Barta's bound for the XY model on a 12-site fragment of the simple cubic lattice

For 12 spins 1/2, H = Σ (SᵢˣSⱼˣ + SᵢʸSⱼʸ) over 17 bonds: 1–2, 1–4, 2–3, 2–5, 3–6, 4–5, 4–7, 4–10, 5–6, 5–8, 5–11, 6–9, 6–12, 7–8, 8–9, 10–11, 11–12. Bound the lowest energy E with total Sᶻ = 0, and the step from E to the lowest energy with Sᶻ = 1.

Bounds are rounded outwards (lower ones down, upper ones up) unless marked “about”, and the stars' minima are rounded down. Errors and the step's range come from the printed bounds.

Rotating the sublattice {2,4,6,8,11} by π about z (Marshall) makes every exchange element −1/2, so E ≥ min Hψ/ψ for any ψ > 0 on the 924 configurations with 6 spins down. If a counts antiparallel bonds, ψ = 1 has Hψ/ψ = −0.5a. As a is at most 15 and averages 17×2×6×6/(12×11) = 102/11, −7.5 ≤ E ≤ −4.636.

Take ψ = tᵃ with t = 1.12. Exchanging an antiparallel bond's spins adds −½t^(the change in a) to the diagonal energy. The worst configuration at each a:
a | configurations | down spins of the worst | Hψ/ψ
15 | 12 | {1,3,5,7,9,10} | −½(t⁻¹ + 2t⁻² + 4t⁻³ + 4t⁻⁴ + t⁻⁵ + 2t⁻⁶ + t⁻⁷) ≥ −4.955
14 | 6 | {1,3,4,6,8,11} | −½(2t + 4t⁻² + 6t⁻³ + 2t⁻⁴) ≥ −5.486
13 | 12 | {1,3,5,6,7,10} | −½(2t² + 3t⁻¹ + 2t⁻² + t⁻³ + 4t⁻⁴ + t⁻⁵) ≥ −5.302
12 | 86 | {1,3,5,6,8,10} | −½(t² + t + 2 + 4t⁻¹ + 3t⁻² + t⁻³) ≥ −5.525
11 | 108 | {1,3,4,5,8,11} | −½(t³ + 2t + 4 + 3t⁻¹ + t⁻³) ≥ −5.518
10 | 168 | {3,4,5,6,8,10} | −½(4t² + 2t + 2 + 2t⁻¹) ≥ −5.522
9 | 208 | {3…7,10} | −½(t⁴ + 2t² + 3t + 3) ≥ −5.222
8 | 174 | {1,3,4,6,9,10} | −½(4t³ + 2t² + 2t) ≥ −5.185
7 | 96 | {2,3,4,5,7,8} | −½(t⁴ + 2t³ + 2t² + t + 1) ≥ −4.507
6 | 42 | {1…6} | −½(2t⁴ + 4t²) ≥ −4.083
5 | 12 | {1,2,4,5,7,8} | −½(t⁵ + 2t⁴ + 2t³) ≥ −3.860
So E ≥ −5.525. Raising t worsens the row a = 10, and lowering it a = 12. Numerically, those values of a hold 19% and 19% of the true state's weight.

For comparison, a star of d bonds with Sᶻ = m has its lowest level at −Δ/4 − ½√((d+1)²/4 + (Δ² − 1)m²) if |m| ≤ (d − 1)/2, where Δ = 0 is the zz coupling. Its polarized states, at Δd/4, lie higher. H is the sum of the stars of 3 and 4 bonds around {2,4,6,8,11}, with the minima −4/4 and −½√(2.5² − 1×0.5²), so E ≥ −3×1 − 2×1.225 = −5.45.

The eigenvector certifies −4.99498 ≤ E ≤ −4.99497. Barta's and Rayleigh's bounds, each optimized, with parameters counted after symmetry and errors relative to that upper end:
  tᵃ (1 parameter): −5.524 (11%) and −4.919 (1.5%)
  a factor per bond (4 parameters): −5.335 (6.8%) and −4.961 (0.68%)
  + pairs at distance 2 (9 parameters): −5.077 (1.6%) and −4.9933 (0.033%)
  + all pairs (9 parameters): −5.077 (1.6%) and −4.9933 (0.033%)
Rayleigh's best t is about 1.161, and at its unrounded value Barta's bound is about −5.7.

With 5 spins down, such functions give [−4.99, −4.8616]. So by them alone the step lies between −4.99 + 4.9933 = 0.0033 and −4.8616 + 5.077 = 0.2154. That sector's eigenvector certifies [−4.86599, −4.86598], and the two eigenvectors narrow the difference to [0.12898, 0.129].